A wire network of eight cells at flux 3/10 per square

1 2 3 ·
4 5 3 6
7 5 5 8

Equal digits mark the unit squares of one cell, and thin wires follow the cells' outlines. With f = 3/10 flux quanta per square, bound the lowest eigenvalue λ of (−i d/ds − a)², where a is the vector potential along a wire and junctions are Kirchhoff. In a superconductor, λ sets the Little–Parks shift of Tc.

Bounds are rounded outwards (lower ones down, upper ones up). Percentages come from the printed bounds.

From the picture's lower left corner, the junctions are at A(1, 3), B(2, 3), C(0, 2), D(1, 2), E(2, 2), F(3, 2), G(0, 1), H(1, 1), I(3, 1), J(4, 1), K(1, 0), L(3, 0). A ring of length P whose flux is δ from an integer costs at least (2πδ/P)². Share out each wire's kinetic energy among rings:

cells enclosed | wires | P | flux | level | share | share×level ≥
2 | AB AD BE DE | 4 | 3/10 | 9π²/400 | 1/6 | 0.0370
3 | BE BF EI FI | 6 | 3/5 | 4π²/225 | 1/3 | 0.0584
6 | FI FJ IJ | 4 | 3/10 | 9π²/400 | 1/3 | 0.0740
7 | GH GK HK | 4 | 3/10 | 9π²/400 | 1/6 | 0.0370
8 | IJ IL JL | 4 | 3/10 | 9π²/400 | 1/6 | 0.0370
1, 2 | AB AC BE CD DE | 6 | 3/5 | 4π²/225 | 1/6 | 0.0292
1, 4 | AC AD CG DH GH | 6 | 3/5 | 4π²/225 | 1/3 | 0.0584
3, 5 | BE BF DE DH FI HK IL KL | 10 | 3/2 | π²/100 | 1/6 | 0.0164
4, 7 | CD CG DH GK HK | 6 | 3/5 | 4π²/225 | 1/6 | 0.0292
6, 8 | FI FJ IL JL | 6 | 3/5 | 4π²/225 | 1/6 | 0.0292
2, 5, 8 | AB AD BE DH EI HK IJ JL KL | 12 | 3/2 | π²/144 | 1/6 | 0.0114
4, 5, 7 | CD CG DE EI GK IL KL | 10 | 3/2 | π²/100 | 1/2 | 0.0493
2, 3, 5, 6, 8 | AB AD BF DH FJ HK JL KL | 12 | 12/5 | π²/225 | 1/6 | 0.0073

No wire's shares may exceed 1 in all, and each wire collects share×level from every ring through it. The phase θ is for later.

wire | cells beside it | ℓ | θ = 2πf∫x dy | share used | cost per probability
AB | 2 | 1 | 0 | 2/3 | 0.0370 + 0.0292 + 0.0114 + 0.0073 = 0.0849
AC | 1 | 2 | 0 | 1/2 | 0.0292 + 0.0584 = 0.0876
AD | 1, 2 | 1 | −3π/5 | 5/6 | 0.0370 + 0.0584 + 0.0114 + 0.0073 = 0.1141
BE | 2, 3 | 1 | −6π/5 | 1 | 0.0370 + 0.0584 + 0.0292 + 0.0164 + 0.0114 = 0.1524
BF | 3 | 2 | −9π/5 | 2/3 | 0.0584 + 0.0164 + 0.0073 = 0.0821
CD | 1, 4 | 1 | 0 | 5/6 | 0.0292 + 0.0292 + 0.0493 = 0.1077
CG | 4 | 1 | 0 | 1 | 0.0584 + 0.0292 + 0.0493 = 0.1369
DE | 2, 5 | 1 | 0 | 1 | 0.0370 + 0.0292 + 0.0164 + 0.0493 = 0.1319
DH | 4, 5 | 1 | −3π/5 | 1 | 0.0584 + 0.0164 + 0.0292 + 0.0114 + 0.0073 = 0.1227
EI | 3, 5 | 2 | −6π/5 | 1 | 0.0584 + 0.0114 + 0.0493 = 0.1191
FI | 3, 6 | 1 | −9π/5 | 1 | 0.0584 + 0.0740 + 0.0164 + 0.0292 = 0.1780
FJ | 6 | 2 | −12π/5 | 2/3 | 0.0740 + 0.0292 + 0.0073 = 0.1105
GH | 4, 7 | 1 | 0 | 1/2 | 0.0370 + 0.0584 = 0.0954
GK | 7 | 2 | 0 | 5/6 | 0.0370 + 0.0292 + 0.0493 = 0.1155
HK | 5, 7 | 1 | −3π/5 | 5/6 | 0.0370 + 0.0164 + 0.0292 + 0.0114 + 0.0073 = 0.1013
IJ | 6, 8 | 1 | 0 | 2/3 | 0.0740 + 0.0370 + 0.0114 = 0.1224
IL | 5, 8 | 1 | −9π/5 | 1 | 0.0370 + 0.0164 + 0.0292 + 0.0493 = 0.1319
JL | 8 | 2 | −12π/5 | 2/3 | 0.0370 + 0.0292 + 0.0114 + 0.0073 = 0.0849
KL | 5 | 2 | 0 | 1 | 0.0164 + 0.0114 + 0.0493 + 0.0073 = 0.0844

The cheapest wire bounds the whole, so λ ≥ 0.0821, set by BF. From above, London's trial state has constant modulus. If its phase winds (0, 0, 1, 0, 1, 0, 0, 0) times around the cells, its loop currents 2πj obey Kirchhoff's equations, with lengths as resistances and winding − flux as the source:

4j₁ − j₂ − j₄ = −3/10
−j₁ + 4j₂ − j₃ − j₅ = −3/10
−j₂ + 6j₃ − 2j₅ − j₆ = 1 − 3/5
−j₁ + 4j₄ − j₅ − j₇ = −3/10
−j₂ − 2j₃ − j₄ + 8j₅ − j₇ − j₈ = 1 − 9/10
−j₃ + 4j₆ − j₈ = −3/10
−j₄ − j₅ + 4j₇ = −3/10
−j₅ − j₆ + 4j₈ = −3/10

Thus j ≈ (−0.1433, −0.1192, 0.0143, −0.1541, −0.0477, −0.0994, −0.1255, −0.1118), and Σj×(right side) ≈ 0.2269. Times 4π², over the total length 26, this gives λ ≤ 0.3446. The windings (0, 0, 1, 1, 1, 0, 0, 0) give the next-lowest value, 0.3523.

Solving on each wire gives an exact count. The levels below k² number Σ⌊kℓ/π⌋ plus the negative pivots of the Hermitian matrix with diagonal Σ cot kℓ and off-diagonals −Σexp(iθ)/sin kℓ.

Here every kℓ is below π, so only the pivots count.

k | pivots, A to L | count
0.5107 | 4.18, 3.18, 3.75, 4.81, 2.19, 2.28, 2.81, 3.11, 3.87, 1.23, 1.46, 0.00054 | 0
0.5108 | 4.18, 3.18, 3.75, 4.81, 2.19, 2.28, 2.81, 3.11, 3.87, 1.23, 1.46, −0.0024 | 1

The count gives 0.26081 ≤ λ ≤ 0.26092. The rings reach 31% of that upper bound, and London's exceeds it by 32%.

The three methods at this and other fields:

flux f | rings' bound, best shares | λ | London's bound | windings
1/16 | 0.0283 | 0.0531 to 0.0532 | 0.0552 | (0, 0, 0, 0, 0, 0, 0, 0)
1/8 | 0.0554 | 0.100 to 0.101 | 0.109 | (0, 0, 0, 0, 1, 0, 0, 0)
3/16 | 0.0826 | 0.172 to 0.173 | 0.196 | (0, 0, 0, 0, 1, 0, 0, 0)
1/4 | 0.0855 | 0.224 to 0.225 | 0.249 | (0, 0, 1, 0, 1, 0, 0, 0)
3/10 | 0.0856 | 0.26081 to 0.26092 | 0.345 | (0, 0, 1, 0, 1, 0, 0, 0)
3/8 | 0.0686 | 0.310 to 0.311 | 0.436 | (0, 0, 1, 1, 1, 0, 0, 0)
1/2 | 0.117 | 0.305 to 0.306 | 0.459 | (0, 1, 1, 1, 1, 0, 0, 1)